Weighted Anderson clusters for the spin-(½, ½, 5/2, 1, ½, ½) Heisenberg meta-phenylene chain

Each cell n ∈ ℤ has spins aₙ, bₙ, cₙ, dₙ, fₙ and gₙ of lengths ½, ½, 5/2, 1, ½ and ½ (ħ = 1), and

H = Σₙ [aₙ·bₙ + bₙ·cₙ + cₙ·fₙ + fₙ·gₙ + aₙ·dₙ + dₙ·gₙ + 0.5 gₙ·aₙ₊₁].

Bound the ground-state energy per cell, e, by sharing each coupling among its copies in a finite cluster, equally and then optimally.

Gaps and percentage ranges come from the printed, rounded bounds, and the ranges are rounded outwards (lower ends down, upper ends up).

If the translates of K add up to H, then e is at least K's lowest level. All bounds are verified and rounded outwards. On the consecutive sites a₁, b₁, c₁, d₁, f₁, g₁, a₂, b₂ (written a₁…b₂), equal shares give

K = (1/2) (a₁·b₁ + a₂·b₂ + g₁·a₂) + b₁·c₁ + c₁·f₁ + f₁·g₁ + a₁·d₁ + d₁·g₁.

The lowest sectors of K begin at −5.603 for total spin ½ (21 multiplets), −6.0243 for 3/2 (41), −5.513 for 5/2 (50) and −4.561 for 7/2 (41). So e ≥ −6.025.

The lowest multiplet has ⟨a₁·b₁⟩ = −0.12 and ⟨a₂·b₂⟩ = −0.72. To first order, moving part of a positive coupling to a copy with a higher mean raises the level. Optimizing and rounding gives

K = a₁·b₁ + b₁·c₁ + c₁·f₁ + f₁·g₁ + a₁·d₁ + d₁·g₁ + 0.5 g₁·a₂.

The lowest sectors of K begin at −5.8075 for total spin ½, −5.8075 for 3/2, −5.690 for 5/2 and −4.807 for 7/2. So e ≥ −5.808. These shares leave b₂ out altogether.

Matrix-product states of bond dimension χ give e ≤ −5.083 (χ = 2), −5.725 (χ = 4), −5.733 (χ = 8) and −5.736 (χ = 16 to 48). For 5 of the 12 clusters tried, picked by their results, the table has the lower bound with equal shares, that level's total spin, and the bound with optimized shares. A gap is the distance to −5.736 as a fraction of |e| ≈ 5.736.

cluster | spins | states | equal shares | total spin | gap | optimized | gap | time
a₁…a₂ | 7 | 576 | −5.808 | 1 | 1.3% | −5.808 | 1.3% | 0.02 s
g₁…a₃ | 8 | 1152 | −5.790 | ½ | 0.94% | −5.790 | 0.94% | 0.02 s
f₁…a₃ | 9 | 2304 | −6.038 | 1 | 5.3% | −5.789 | 0.92% | 0.09 s
d₁…a₃ | 10 | 6912 | −5.839 | 2 | 1.8% | −5.764 | 0.49% | 0.3 s
d₁…b₃ | 11 | 13824 | −6.088 | 5/2 | 6.1% | −5.763 | 0.47% | 0.9 s

So −5.763 ≤ e ≤ −5.736. The lower bound comes from the row d₁…b₃, by a separate certificate that is not printed. On f₁…a₃ optimizing gains 0.249. With the rest kept equal, reweighting fₙ·gₙ alone recovers over 99.9% of the unrounded gain; gₙ·aₙ₊₁ alone, 5% (separate gains need not add up).

On d₁…b₃, the rounded shares below, listed from left to right, prove e ≥ −5.764. This cluster's −5.763 in the table above uses the shares before rounding. At the optimum, some state of the lowest level gives all copies of a term one mean. The means are uncertified.

term | copies' means at equal shares | new shares | common mean at the optimum | trial state
aₙ·bₙ | −0.12, −0.74 | 1, 0 | −0.208 | −0.209
bₙ·cₙ | −1.74 | 1 | −1.711 | −1.710
cₙ·fₙ | −1.74 | 1 | −1.709 | −1.710
fₙ·gₙ | −0.41, −0.14 | 0.07, 0.93 | −0.216 | −0.209
aₙ·dₙ | −0.98 | 1 | −0.911 | −0.917
dₙ·gₙ | −0.83, −0.93 | 0.2, 0.8 | −0.916 | −0.917
gₙ·aₙ₊₁ | −0.08, −0.10 | 0.43, 0.07 | −0.184 | −0.127

The classical energy is −4.125, so fluctuations deepen it by 39.0 to 39.8%. Linear spin-wave theory gives −5.5896, above [−5.763, −5.736].

With coupling J on gₙ·aₙ₊₁, the cluster a₁…b₂ has these rounded best shares. The upper bounds use χ ≤ 16.

J | equal-share bound | shares of aₙ·bₙ | e ≥ | e ≤
0.25 | −6.000 | 1, 0 | −5.743 | −5.710
0.75 | −6.069 | 1, 0 | −5.892 | −5.773
1 | −6.133 | 1, 0 | −5.993 | −5.823
1.5 | −6.317 | 1, 0 | −6.238 | −5.959